A sum of squares for two coupled anharmonic coordinates

(a) A particle in two dimensions has H = −∇² + V with V = 9x⁴ − x²y²/4 + 9y⁴ − 4xy² + y²/4 (ħ²/2m = 1). E₀ is its lowest energy. Enclose E₀ between a sum of squares and a Gaussian.
(b) As in (a), with V = 9x⁴ − x²y²/4 + 9y⁴ − 4xy² + y².
(c) As in (a), with V = 9x⁴ − x²y²/4 + 9y⁴ − 4xy² + 9y².

Bounds are rounded outwards (lower ones down, upper ones up). Gaps and percentages come from the rounded numbers as printed.

(a) For any real vector field W, H = ΣAᵢ†Aᵢ + U with Aᵢ = ∂ᵢ + Wᵢ and U = V + div W − |W|². So E₀ ≥ min U.

W = (2x, 2y) has div W = 4 and |W|² = 4x² + 4y², so
  U = 9x⁴ − x²y²/4 + 9y⁴ − 4xy² − 4x² − 15y²/4 + 4
    = 9(x² − y²/24 − 5/18)² + (575/64)(y² − 96x/575 − 428/1725)² + (1/2)(xy − y)² + (431/575)(x − 214/431)² + 3320/1293
and E₀ ≥ 3320/1293 > 2.56.

W = (2x − 1/4, 2y) has div W = 4 and |W|² = 4x² + 4y² − x + 1/16, so
  U = 9x⁴ − x²y²/4 + 9y⁴ − 4xy² − 4x² − 15y²/4 + x + 63/16
    = 9(x² − y²/24 − 1/4)² + (575/64)(y² − 128x/575 − 126/575)² + x²y²/2 + (63/1150)(x + 71/63)² + 2897/1008
and E₀ ≥ 2897/1008 > 2.87.

W = (2x − y², 2y) has div W = 4 and |W|² = y⁴ − 4xy² + 4x² + 4y², so
  U = 9x⁴ − x²y²/4 + 8y⁴ − 4x² − 15y²/4 + 4
    = 9(x² − y²/8 − 2/9)² + (503/64)(y² − 136/503)² + 2x²y² + 13495/4527
and E₀ ≥ 13495/4527 > 2.98.

Upper bound. Let ψ² be Gaussian with variances (α, β) and mean (x₀, 0), so that its kinetic energy is 1/(4α) + 1/(4β). Here ⟨V⟩ = 9x₀⁴ + 54x₀²α + 27α² − x₀²β/4 − αβ/4 + 27β² − 4x₀β + β/4. With α = 1/6, β = 1/6 and x₀ = 0, E₀ ≤ (3/2 + 3/2) + (3/4 − 1/144 + 3/4 + 1/24) = 653/144 < 4.54.

So 2.98 ≤ E₀ ≤ 4.54, a gap of 35% of the zero-point energy. Numerically (uncertified) E₀ ≈ 4.425. On the same scale the lower bounds 2.56, 2.87 and 2.98 miss it by 42%, 35% and 33%, and the upper by 2.6%.

(b) W = (2x, 2y) has div W = 4 and |W|² = 4x² + 4y², so
  U = 9x⁴ − x²y²/4 + 9y⁴ − 4xy² − 4x² − 3y² + 4
    = 9(x² − y²/12 − 1/4)² + (143/16)(y² − 20x/143 − 31/143)² + (5/4)(xy − 3y/5)² + (93/286)(x − 5/6)² + y²/20 + 67/24
and E₀ ≥ 67/24 > 2.79.

W = (2x − 1/6, 2y) has div W = 4 and |W|² = 4x² + 4y² − 2x/3 + 1/36, so
  U = 9x⁴ − x²y²/4 + 9y⁴ − 4xy² − 4x² − 3y² + 2x/3 + 143/36
    = 9(x² − y²/24 − 1/4)² + (575/64)(y² − 128x/575 − 102/575)² + x²y²/2 + (63/1150)(x − 74/189)² + 7073/2268
and E₀ ≥ 7073/2268 > 3.11.

Upper bound. Here ⟨V⟩ = 9x₀⁴ + 54x₀²α + 27α² − x₀²β/4 − αβ/4 + 27β² − 4x₀β + β. With α = 1/6, β = 1/6 and x₀ = 0, E₀ ≤ (3/2 + 3/2) + (3/4 − 1/144 + 3/4 + 1/6) = 671/144 < 4.66.

So 3.11 ≤ E₀ ≤ 4.66, a gap of 34% of the zero-point energy. Numerically (uncertified) E₀ ≈ 4.554. On the same scale the lower bounds 2.79 and 3.11 miss it by 39% and 32%, and the upper by 2.3%.

(c) W = (5x/2, 5y/2) has div W = 5 and |W|² = 25x²/4 + 25y²/4, so
  U = 9x⁴ − x²y²/4 + 9y⁴ − 4xy² − 25x²/4 + 11y²/4 + 5
    = 9(x² − 17y²/72 − 25/72)² + (4895/576)(y² − 19/445)² + 4(xy − y/2)² + y² + 6941/1780
and E₀ ≥ 6941/1780 > 3.89.

W = (2x, 3y) has div W = 5 and |W|² = 4x² + 9y², so
  U = 9x⁴ − x²y²/4 + 9y⁴ − 4xy² − 4x² + 5
    = 9(x² − y²/8 − 1/4)² + (567/64)(y² − 64x/567 − 50/567)² + 2(xy − y/2)² + (439/1134)(x − 100/439)² + y²/2 + 1909/439
and E₀ ≥ 1909/439 > 4.34.

W = (11x/5 − 1/5, 18y/5) has div W = 29/5 and |W|² = 121x²/25 + 324y²/25 − 22x/25 + 1/25, so
  U = 9x⁴ − x²y²/4 + 9y⁴ − 4xy² − 121x²/25 − 99y²/25 + 22x/25 + 144/25
    = 9(x² − y²/36 − 89/300)² + (1295/144)(y² − 288x/1295 − 1479/6475)² + x²y²/4 + (143/2590)(x − 218/715)² + 401612/89375
and E₀ ≥ 401612/89375 > 4.49.

W = (2x − y², 7y/2) has div W = 11/2 and |W|² = y⁴ − 4xy² + 4x² + 49y²/4, so
  U = 9x⁴ − x²y²/4 + 8y⁴ − 4x² − 13y²/4 + 11/2
    = 9(x² − y²/72 − 2/9)² + (4607/576)(y² − 56/271)² + 2555/542
and E₀ ≥ 2555/542 > 4.71.

Upper bound. Here ⟨V⟩ = 9x₀⁴ + 54x₀²α + 27α² − x₀²β/4 − αβ/4 + 27β² − 4x₀β + 9β. With α = 1/6, β = 1/8 and x₀ = 1/30, E₀ ≤ (3/2 + 2) + (68401/90000 − 151/28800 + 27/64 − 1/60 + 9/8) < 5.79.

So 4.71 ≤ E₀ ≤ 5.79, a gap of 19% of the zero-point energy. Numerically (uncertified) E₀ ≈ 5.723. On the same scale the lower bounds 3.89, 4.34, 4.49 and 4.71 miss it by 32%, 24%, 22% and 18%, and the upper by 1.2%.